3 + 10 unequal charges on the sphere S³ with the Gaussian core exp(−3r²)

13 classical particles lie on the unit sphere in ℝ⁴: 3 of kind A with charge q = 1 and 10 of kind B with charge q = 4. A pair at chord distance r has the energy qq′ times exp(−3r²). Enclose the lowest total energy E₀.

Bounds are rounded outwards (lower ones down, upper ones up). Unless stated otherwise, gaps come from the printed bounds.

With t = x·y = 1 − r²/2, two unit charges have f(t) = exp(6t − 6). The zonal polynomials of S³ are P₁ = t, P₂ = (4t² − 1)/3, P₃ = 2t³ − t, P₄ = (16t⁴ − 12t² + 1)/5, … By the addition theorem, Σ_ij z_i z_j P_k(t_ij) ≥ 0 for any weights z.

First take z = q. Then any h = Σ c_k P_k ≤ f with c₁, c₂, … ≥ 0 gives E₀ ≥ [1849c₀ − 163h(1)]/2, as Σq = 43 and Σq² = 163. That is the Delsarte–Yudin problem for M = 1849/163 ≈ 11.344 equal particles. If their low multipoles vanished, a particle's partners would have Σ t^j = M⟨t^j⟩ − 1, with the uniform average ⟨t^j⟩, that is −1, 1.8359, −1, 0.4179, … The best h of degree m touches f at the nodes t of their Gauss or Radau rule, with weights w, and proves 81.5 Σ w f. The table uses the unrounded t and w.
m | t (w) | f(t) | lower bound
1 | −0.097 (10.34) | 0.001388 | 1.16
2 | −1 (1.77), 0.089 (8.58) | 6.144×10⁻⁶, 0.004240 | 2.96
3 | −0.670 (3.5), 0.197 (6.84) | 4.459×10⁻⁵, 0.008071 | 4.512

A single h touches f at the same t for all pairs, whatever their charges. Instead give pairs of the kinds a and b their own h_ab = c_ab + Σ G_k[a, b] P_k ≤ f. If the matrices G_k are positive semidefinite, each multipole term T_k = ½ Σ_ij q_i q_j G_k[a_i, a_j] P_k(t_ij) is nonnegative, and E is a constant plus Σ_pairs qq′(f − h_ab) + Σ T_k. A certificate of degree 3, checked in interval arithmetic, is
h_AA = 0.0228 + 0.1114 P₁ + 0.1287 P₂ + 0.1192 P₃
h_AB = 0.02135 + 0.0658 P₁ + 0.0707 P₂ + 0.0459 P₃
h_BB = 0.01456 + 0.0389 P₁ + 0.0389 P₂ + 0.0177 P₃
The G_k pass an exact positivity test, with determinants 3.8×10⁻⁶, 7.9×10⁻⁶, 3.0×10⁻⁶. The constant is qq′c_ab for each pair, less ½q² Σ_k G_k[a, a] for each particle:
E₀ ≥ 3 × 0.0228 + 120 × 0.02135 + 720 × 0.01456 − 1.5 × 0.3593 − 80 × 0.0955 = 4.93465.

Semidefinite programs give the best certificates. The middle columns are the dual optimum's nearest shell with at least 0.05 partners, as t (partners), and are uncertified.
degree | A around A | A around B | B around B | lower bound | seconds
1 | 0.028 (2) | −0.039 (3) | −0.106 (9) | 1.18 | 0.08
2 | 0.288 (2) | 0.181 (2.38) | 0.074 (7.52) | 3.06 | 0.1
3 | 0.545 (2) | 0.345 (1.56) | 0.176 (6.15) | 4.939 | 0.2
4 | 0.545 (2) | 0.345 (1.56) | 0.176 (6.15) | 4.939 | 0.2
7 | 0.533 (2) | 0.359 (1.54) | 0.171 (6.19) | 4.944 | 0.3
14 | 0.533 (2) | 0.359 (1.54) | 0.171 (6.19) | 4.944 | 0.4

The best of 800 numerical descents has its nearest pairs in these ranges (up to four in a row).
pairs | t (partners) | energy of all such pairs
A around A | −0.25 (2) | 0.0016
A around B | 0.4 to 0.37 (1.8), −0.61 to −0.63 (1.2) | 1.7697
B around B | 0.24 to 0.19 (4.2), 0.11 to 0.1 (1.8), −0.6 (1.2), −0.7 to −0.71 (1.8) | 3.3837
So 4.944 ≤ E₀ ≤ 5.155. Relative to the upper bound, the gap is 12% with a single h of degree 3, and with matrices 77% at degree 1, 41% at 2, 4.2% at 3, 4.2% at 4, 4.1% at 7 and 4.1% at 14.

From unrounded values, the last gap comes from T₃ (39%), f − h on BB pairs (23%), f − h on AA pairs (16%), T₂ (8%) and other terms, each no larger (14% in all). In the degree-14 certificate, the top eigenvectors of G₁, G₂, …, times the charges, weight a B 2.47, 2.26, 1.72 times as much as an A, against the charge ratio 4.